The hyperfine ground state of a quantum dot with 237 nuclei

A spin 1/2, S₁, has H = Σ A S₁·I (model values, MHz) with 1 × ¹¹⁵In (I = 9/2, A = 60), 12 × ⁷¹Ga (I = 3/2, A = 40), 24 × ¹¹⁵In (I = 9/2, A = 30), 100 × ²⁷Al (I = 5/2, A = 12) and 100 × ²⁷Al (I = 5/2, A = 2). Bound the lowest energy E₀.

Bounds are rounded outwards (lower ones down, upper ones up), term by term in the sums for δ and for the coupled state. Errors come from the printed bounds.

E₀ is at least the sum of the minima of H's parts, and for spins a ≤ b a dot product lies between −a(b+1) and ab. Nucleus by nucleus, E₀ ≥ −60×(1/2)×(9/2 + 1) − 12×40×(1/2)×(3/2 + 1) − 24×30×(1/2)×(9/2 + 1) − 100×12×(1/2)×(5/2 + 1) − 100×2×(1/2)×(5/2 + 1) = −5195.

Call the groups' total spins S₂ to S₆. A star of bonds has no sign problem, so by Perron–Frobenius the ground state has each at its largest size, K = 9/2 for S₂, 12×3/2 = 18 for S₃, 24×9/2 = 108 for S₄, 100×5/2 = 250 for S₅ and 100×5/2 = 250 for S₆. Lieb–Mattis gives its total spin, S = |9/2 + 18 + 108 + 250 + 250 − 1/2| = 630. The collinear state gives E₀ ≤ −(1/2)×(60×9/2 + 40×18 + 30×108 + 12×250 + 2×250) = −3865, and group by group E₀ ≥ −60×(1/2)×(9/2 + 1) − 40×(1/2)×(18 + 1) − 30×(1/2)×(108 + 1) − 12×(1/2)×(250 + 1) − 2×(1/2)×(250 + 1) = −3937.

Slice the couplings into nested layers, each with one coupling to a sum of spins S(…):
  20 S₁·S₂ ≥ −20×(1/2)×(9/2 + 1) = −55
  10 S₁·S(2,3) ≥ −10×(1/2)×(45/2 + 1) = −117.5
  18 S₁·S(2,3,4) ≥ −18×(1/2)×(261/2 + 1) = −1183.5
  10 S₁·S(2,3,4,5) ≥ −10×(1/2)×(761/2 + 1) = −1907.5
  2 S₁·S(2…6) ≥ −2×(1/2)×(1261/2 + 1) = −631.5
So E₀ ≥ −3895.

For spin 1/2 and A > 0 the ground state has every group up and the central spin down, mixed with single flip-flops. Its energy is −ΣAK/2 − δ, where the secular equation reads δ = Σ A²K/(2ΣAK + 2δ − A). Here 2ΣAK = 15460 and A²K = 60²×9/2 = 16200, 40²×18 = 28800, 30²×108 = 97200, 12²×250 = 36000, 2²×250 = 1000. The right side falls with δ, so upper and lower bounds alternate, starting from half the largest A:
  δ ≤ 30 gives δ ≥ 16200/15460 + 28800/15480 + 97200/15490 + 36000/15508 + 1000/15518 ≥ 1.04 + 1.86 + 6.27 + 2.32 + 0.06 = 11.55
  δ ≥ 11.55 gives δ ≤ 16200/15423.1 + 28800/15443.1 + 97200/15453.1 + 36000/15471.1 + 1000/15481.1 ≤ 1.06 + 1.87 + 6.3 + 2.33 + 0.07 = 11.63
So E₀ ≥ −(15460/4 + 11.63) = −3876.63, and E₀ ≤ −3876.55.

From above, couple spins of sizes a and b to c (a ⊗ b → c), step by step. In a coupled state Sᵢ acts as gᵢS(X) (projection theorem), with g = 1 at first. Joining X to Y adds the energy G times the product S(X)·S(Y), where G = Σ A gᵢgⱼ over the bonds between them:
  Align S(2,3,4,5) to 761/2: g = 9/761 for spin 9/2, 36/761 for spin 18, 216/761 for spin 108 and 500/761 for spin 250.
  S₁ with S(2,3,4,5), 1/2 ⊗ 761/2 → 380: product (144780 − 0.75 − 145160.75)/2 = −190.75, G = 60×(9/761) + 40×(36/761) + 30×(216/761) + 12×(500/761) = 14460/761, energy < −3624.5; g scales by (0.75 − 190.75)/144780 = −1/762 and 763/762.
  S(1…5) with S₆, 380 ⊗ 250 → 630: product (397530 − 144780 − 62750)/2 = 95000, G = 2×(−1/762) = −1/381, energy < −249.3.
So E₀ ≤ −3624.5 − 249.3 = −3873.8, with S = 630.

Diagonalizing 6 states certifies −3876.597 ≤ E₀ ≤ −3876.596 MHz. Measured from the upper end, and relative to the 11.596 that it gains below the collinear state, the errors are 11369% for nuclei, 521% for groups, 159% for layers, 0.29% for δ's lower bound on E₀ and 24% for the coupled state. At total Sᶻ = 630, ⟨Sᶻ⟩ ≈ −0.498 for S₁, 4.500 for S₂, 18.000 for S₃, 107.999 for S₄, 250.000 for S₅ and 250.000 for S₆, which add up to it apart from rounding.